The 0–0 Franck–Condon factor for ⁷⁵As₂ → ⁷⁵As₂⁺

In the photoionization of ⁷⁵As₂, each electronic state has a vibrational Hamiltonian H = −B d²/dρ² + V on ρ = r/rₑ > 0, where r is the bond length and z = 1 − 1/ρ. In cm⁻¹, for the reduced mass 37.461 u, without rotation or electron spin:

⁷⁵As₂ (¹Σ⁺): rₑ = 2.133 Å, B = 0.09891, V = 463000z² − 549000z³ − 883000z⁴ + 648000z⁵ + 33000000z⁶, fitted to CCSD(T)/def2-TZVPP energies from 1.90 to 2.40 Å.
⁷⁵As₂⁺ (²Π): rₑ = 2.226 Å, B = 0.09082, V = 390100z² − 468000z³ − 640000z⁴ + 219000z⁵ + 28000000z⁶, fitted to CCSD(T)/def2-TZVPP energies from 2.00 to 2.51 Å.

Outside those ranges each V is only made to keep a single well. These rounded numbers define the problem. Use energy bounds to enclose q, the squared overlap in r of the two exact ground states. All claims are about this model, not about experiment.

Bounds, including any figure marked "at least", are rounded outwards (lower ones down, upper ones up), with Eckart's ε − L and α rounded up, and β − L down. Percentages, ratios and ⟨V⟩ (as ε less the kinetic energy) come from the printed numbers, but ε − L for several functions does not.

If a trial state has energy ε, and L ≤ E₀ and ε < β ≤ E₁, then Eckart's inequality limits its angle α from the ground state: sin²α ≤ (ε − L)/(β − L), in radians. A better L is Temple's, ε − σ²/(β − ε), where σ² is the energy variance. Kratzer's potential D(z − η)² supplies a first L, and β, through its levels D(1 − η)²(1 − g/n²), with g = D/B and n = v + ½ + √(g + ¼).

For ⁷⁵As₂, V ≥ 373900z² (g = 3780200) gives L = 192.2, and V ≥ 373000z² gives β = 575.5. The state ρ^2160.9 exp(−2159ρ) has kinetic energy 0.09891·2159²/4320.8 = 106.7042 and ⟨V⟩ ≈ 106.9724, so ε ≤ 213.6766. Then sin²α ≤ 21.5/383.3, and α ≤ 0.240. Its energy variance is 22.23, so Temple's bound is L = 213.6150, which gives sin²α ≤ 0.0616/361.8 and α ≤ 0.0131. On a grid, uncertified, α = 0.0037.

For ⁷⁵As₂⁺, V ≥ 315700z² (g = 3476100) gives L = 169.2, and V ≥ 315000z² gives β = 506.8. The state ρ^2069.9 exp(−2068ρ) has kinetic energy 0.09082·2068²/4138.8 = 93.8443 and ⟨V⟩ ≈ 94.1018, so ε ≤ 187.9461. Then sin²α ≤ 18.8/337.6, and α ≤ 0.239. Its energy variance is 18.45, so Temple's bound is L = 187.8882, which gives sin²α ≤ 0.0579/318.9 and α ≤ 0.0135. On a grid, uncertified, α = 0.0038.

In r the trial states decay as exp(−1012.18940r) and exp(−929.02066r), and peak at 2.1349 and 2.2280 Å. With I(n, k) = Γ(n)/kⁿ their overlap is

I(4231.8, 1941.21006)/√(I(4322.8, 2024.3788)·I(4140.8, 1858.04132)) ≈ 0.38101 ≈ cos 1.17991.

Angles between states obey the triangle inequality, so with Temple's bounds the exact states are 1.17991 ± 0.0266 apart, and 0.126 ≤ q ≤ 0.165. The table's later rows mix in neighbouring powers of ρ, equally on both sides, and θ is the angle between the two trial states.

functions | L from | ε − L of ⁷⁵As₂ | α of ⁷⁵As₂ | ε − L of ⁷⁵As₂⁺ | α of ⁷⁵As₂⁺ | θ | q | width/0.1453461 | time
1 | Kratzer | 21.5 | 0.240 | 18.8 | 0.239 | 1.1799 | [0.00, 0.59] | 406% | –
1 | Temple | 0.0616 | 0.0131 | 0.0579 | 0.0135 | 1.17991 | [0.126, 0.165] | 27% | 7 ms
3 | Temple | 0.0615 | 0.0131 | 0.0579 | 0.0135 | 1.18000 | [0.126, 0.165] | 27% | 7 ms
5 | Temple | 1.24×10⁻⁵ | 0.000186 | 1.24×10⁻⁵ | 0.000198 | 1.1796674 | [0.14506, 0.14561] | 0.38% | 20 ms
7 | Temple | 4.01×10⁻⁷ | 3.33×10⁻⁵ | 3.36×10⁻⁷ | 3.25×10⁻⁵ | 1.17966107 | [0.145296, 0.145389] | 0.064% | 20 ms
9 | Temple | 1.83×10⁻⁹ | 2.25×10⁻⁶ | 1.89×10⁻⁹ | 2.44×10⁻⁶ | 1.179660765 | [0.1453394, 0.1453461] | 0.0046% | 30 ms

Three functions gain almost nothing over one. From 1 to 9 functions the sum of Temple's two gaps shrinks 3.2×10⁷-fold, but that of the angles, which go as their square roots, only 5700-fold. In the last row ⁷⁵As₂⁺ contributes 52% of the total. Harmonic states exp(−a(r − rₑ)²/2), with a₁ = 475.542 and a₂ = 418.261 Å⁻² and centres 0.093 Å apart, would give q = [2√(a₁a₂)/(a₁ + a₂)]·exp(−0.093²a₁a₂/(a₁ + a₂)) ≈ 0.145622, too high by at least 0.00027. In the Franck–Condon approximation, at least 85.4% of the transitions leave ⁷⁵As₂⁺ vibrationally excited. The nine functions put the zero-point energies in [213.65905, 213.65906] and [187.92967, 187.92968], so it changes by an amount in [−25.72939, −25.72937] cm⁻¹.

Gaps and ratios use the printed bounds unless stated. Intermediate decimals and uncertified values are each rounded from full precision.